Ground-state bootstrap of a tetrahedron of quartic oscillators

On the whole of ℝ⁴, with ħ = 1, H = ½(p_x² + p_y² + p_z² + p_w²) + V and
  V = 0.5(x² + y² + z² + w²) + 0.1(x⁴ + y⁴ + z⁴ + w⁴) + 0.1[(x − w)⁴ + (x − y)⁴ + (x − z)⁴ + (y − w)⁴ + (y − z)⁴ + (z − w)⁴].
Bound the ground energy E₀ on both sides.

Bounds, including derived ones, are rounded outwards (lower ones down, upper ones up). Widths and growth factors come from the printed numbers, and keep two significant digits.

Expanded, V = 0.4x⁴ − 0.4x³y − 0.4x³z − 0.4x³w + 0.6x²y² + 0.6x²z² + 0.6x²w² − 0.4xy³ − 0.4xz³ − 0.4xw³ + 0.4y⁴ − 0.4y³z − 0.4y³w + 0.6y²z² + 0.6y²w² − 0.4yz³ − 0.4yw³ + 0.4z⁴ − 0.4z³w + 0.6z²w² − 0.4zw³ + 0.4w⁴ + 0.5x² + 0.5y² + 0.5z² + 0.5w². The ground state is invariant under (x, y, z, w) → (−x, −y, −z, −w), (z, w) → (w, z), (y, z) → (z, y) and (x, y) → (y, x). The partial derivatives of V are
  V_x = 1.6x³ − 1.2x²y − 1.2x²z − 1.2x²w + 1.2xy² + 1.2xz² + 1.2xw² − 0.4y³ − 0.4z³ − 0.4w³ + x
  V_y = −0.4x³ + 1.2x²y − 1.2xy² + 1.6y³ − 1.2y²z − 1.2y²w + 1.2yz² + 1.2yw² − 0.4z³ − 0.4w³ + y
  V_z = −0.4x³ + 1.2x²z − 1.2xz² − 0.4y³ + 1.2y²z − 1.2yz² + 1.6z³ − 1.2z²w + 1.2zw² − 0.4w³ + z
  V_w = −0.4x³ + 1.2x²w − 1.2xw² − 0.4y³ + 1.2y²w − 1.2yw² − 0.4z³ + 1.2z²w − 1.2zw² + 1.6w³ + w
Stationarity, ⟨[H, O]⟩ = 0, gives
  O = xp_x: ⟨p_x²⟩ = 1.6⟨x⁴⟩ − 1.2⟨x³y⟩ − 1.2⟨x³z⟩ − 1.2⟨x³w⟩ + 1.2⟨x²y²⟩ + 1.2⟨x²z²⟩ + 1.2⟨x²w²⟩ − 0.4⟨xy³⟩ − 0.4⟨xz³⟩ − 0.4⟨xw³⟩ + ⟨x²⟩
So E₀ = ⟨ε⟩, with ε = 1.2x⁴ − 1.2x³y − 1.2x³z − 1.2x³w + 1.8x²y² + 1.8x²z² + 1.8x²w² − 1.2xy³ − 1.2xz³ − 1.2xw³ + 1.2y⁴ − 1.2y³z − 1.2y³w + 1.8y²z² + 1.8y²w² − 1.2yz³ − 1.2yw³ + 1.2z⁴ − 1.2z³w + 1.8z²w² − 1.2zw³ + 1.2w⁴ + x² + y² + z² + w².

Every state has ⟨O†O⟩ ≥ 0, and the ground state also has ⟨O†[H, O]⟩ ≥ 0, as O cannot lower its energy. For O = ∂_x + W, with a polynomial W, these are ⟨P⟩ ≥ 0 and ⟨N⟩ ≥ 0, where
  P = xV_x + W² − W_x, N = ½V_xx − 2WV_x + 0.5|∇W|², and likewise in the other variables.

From below:
  O = ∂_x + 1.4x − 0.1y − 0.1z − 0.1w: P₁ = 1.6x⁴ − 1.2x³y − 1.2x³z − 1.2x³w + 1.2x²y² + 1.2x²z² + 1.2x²w² − 0.4xy³ − 0.4xz³ − 0.4xw³ + 2.96x² − 0.28xy − 0.28xz − 0.28xw + 0.01y² + 0.02yz + 0.02yw + 0.01z² + 0.02zw + 0.01w² − 1.4
  O = ∂_y − 0.1x + 1.4y − 0.1z − 0.1w: P₂ = −0.4x³y + 1.2x²y² − 1.2xy³ + 1.6y⁴ − 1.2y³z − 1.2y³w + 1.2y²z² + 1.2y²w² − 0.4yz³ − 0.4yw³ + 0.01x² − 0.28xy + 0.02xz + 0.02xw + 2.96y² − 0.28yz − 0.28yw + 0.01z² + 0.02zw + 0.01w² − 1.4
  O = ∂_z − 0.1x − 0.1y + 1.4z − 0.1w: P₃ = −0.4x³z + 1.2x²z² − 1.2xz³ − 0.4y³z + 1.2y²z² − 1.2yz³ + 1.6z⁴ − 1.2z³w + 1.2z²w² − 0.4zw³ + 0.01x² + 0.02xy − 0.28xz + 0.02xw + 0.01y² − 0.28yz + 0.02yw + 2.96z² − 0.28zw + 0.01w² − 1.4
  O = ∂_w − 0.1x − 0.1y − 0.1z + 1.4w: P₄ = −0.4x³w + 1.2x²w² − 1.2xw³ − 0.4y³w + 1.2y²w² − 1.2yw³ − 0.4z³w + 1.2z²w² − 1.2zw³ + 1.6w⁴ + 0.01x² + 0.02xy + 0.02xz − 0.28xw + 0.01y² + 0.02yz − 0.28yw + 0.01z² − 0.28zw + 2.96w² − 1.4
  ε − 0.5P₁ − 0.5P₂ − 0.5P₃ − 0.5P₄ = 0.4x⁴ − 0.4x³y − 0.4x³z − 0.4x³w + 0.6x²y² + 0.6x²z² + 0.6x²w² − 0.4xy³ − 0.4xz³ − 0.4xw³ + 0.4y⁴ − 0.4y³z − 0.4y³w + 0.6y²z² + 0.6y²w² − 0.4yz³ − 0.4yw³ + 0.4z⁴ − 0.4z³w + 0.6z²w² − 0.4zw³ + 0.4w⁴ − 0.495x² + 0.26xy + 0.26xz + 0.26xw − 0.495y² + 0.26yz + 0.26yw − 0.495z² + 0.26zw − 0.495w² + 2.8
This is 2.56 plus a sum of squares, whose exact Gram matrix has size 11.
Hence E₀ ≥ 2.56.

Give weight 1 to x, y, z and w and weight 2 to each momentum. Both conditions, for all O up to a total weight, and stationarity, for products of two such O, form a semidefinite program in the moments. Its least and greatest ⟨H⟩ bound E₀, and its duals are checked exactly. The width between the bounds is relative to the zero-point energy, E₀ − min V ≈ 2.92.

constraints | free moments | lower | upper | width | seconds
⟨V⟩ with position moments only | 7 | 0 | none | — | 0.06
weight 2, without ⟨O†[H, O]⟩ ≥ 0 | 7 | 2.60 | none | — | 0.1
weight 2 (19 operators) | 7 | 2.60 | 3.38 | 0.27 | 0.1
weight 3 (55 operators) | 18 | 2.9166 | 2.943 | 0.0090 | 0.6
weight 4 (140 operators) | 40 | 2.9181721 | 2.91840 | 7.8×10⁻⁵ | 2
weight 5 (316 operators) | 83 | 2.91817800 | 2.91817812 | 4.1×10⁻⁸ | 11

Trial states give E₀ ≤ 2.994 (Hartree product) and E₀ ≤ 2.91817802 (15 oscillator states a variable). The bootstrap's upper bound passes the first at weight 3.

With constraints left out at weight 4, each bound's distance from the opposite end of the best interval, [2.91817800, 2.91817802], grows by the factor in brackets:

restriction | lower | upper
no product of two momenta | 2.918127 (×8.6) | 2.91840 (×1.0)
no O above weight 2 mixes variables | 2.882 (×6100) | 2.981 (×280)
no O above weight 2 mixes three variables | 2.9181698 (×1.4) | 2.91845 (×1.2)
⟨O†O⟩ only without momenta | 2.66 (×44000) | 2.952 (×150)
⟨O†[H, O]⟩ ≥ 0 only to weight 3, stationarity kept | 2.9166 (×270) | 2.943 (×110)

The same constraints bound other means. The further columns are uncertified.

mean of | certified at weight 4 | a loose optimum at weight 2, without ⟨O†[H, O]⟩ ≥ 0 | Hartree product state
x² | [0.30263, 0.30275] | 0.34 | 0.28
xy | [0.04225, 0.04230] | 0.034 | 0 within 10⁻⁴
x⁴ | [0.26462, 0.26473] | 0.18 | 0.22
p_x² | [0.87180, 0.87192] | 0.75 | 0.91

O = x + y + z + w − 0.01x³ − 0.01y³ − 0.01z³ − 0.01w³ has zero mean, ⟨O[H, O]⟩ ≤ 1.9642 and ⟨O²⟩ ≥ 1.6875, so E₁ − E₀ ≤ 1.164 (diagonalization gives 1.164). The variance of x is at least 0.302, so the dipole sum rule makes its polarizability at least 4 × 0.302² ≥ 0.364. The harmonic approximation min V + ½Σω, with min V ≈ 0 and ω ≈ 1, 1, 1, 1, gives 2, which is provably too low.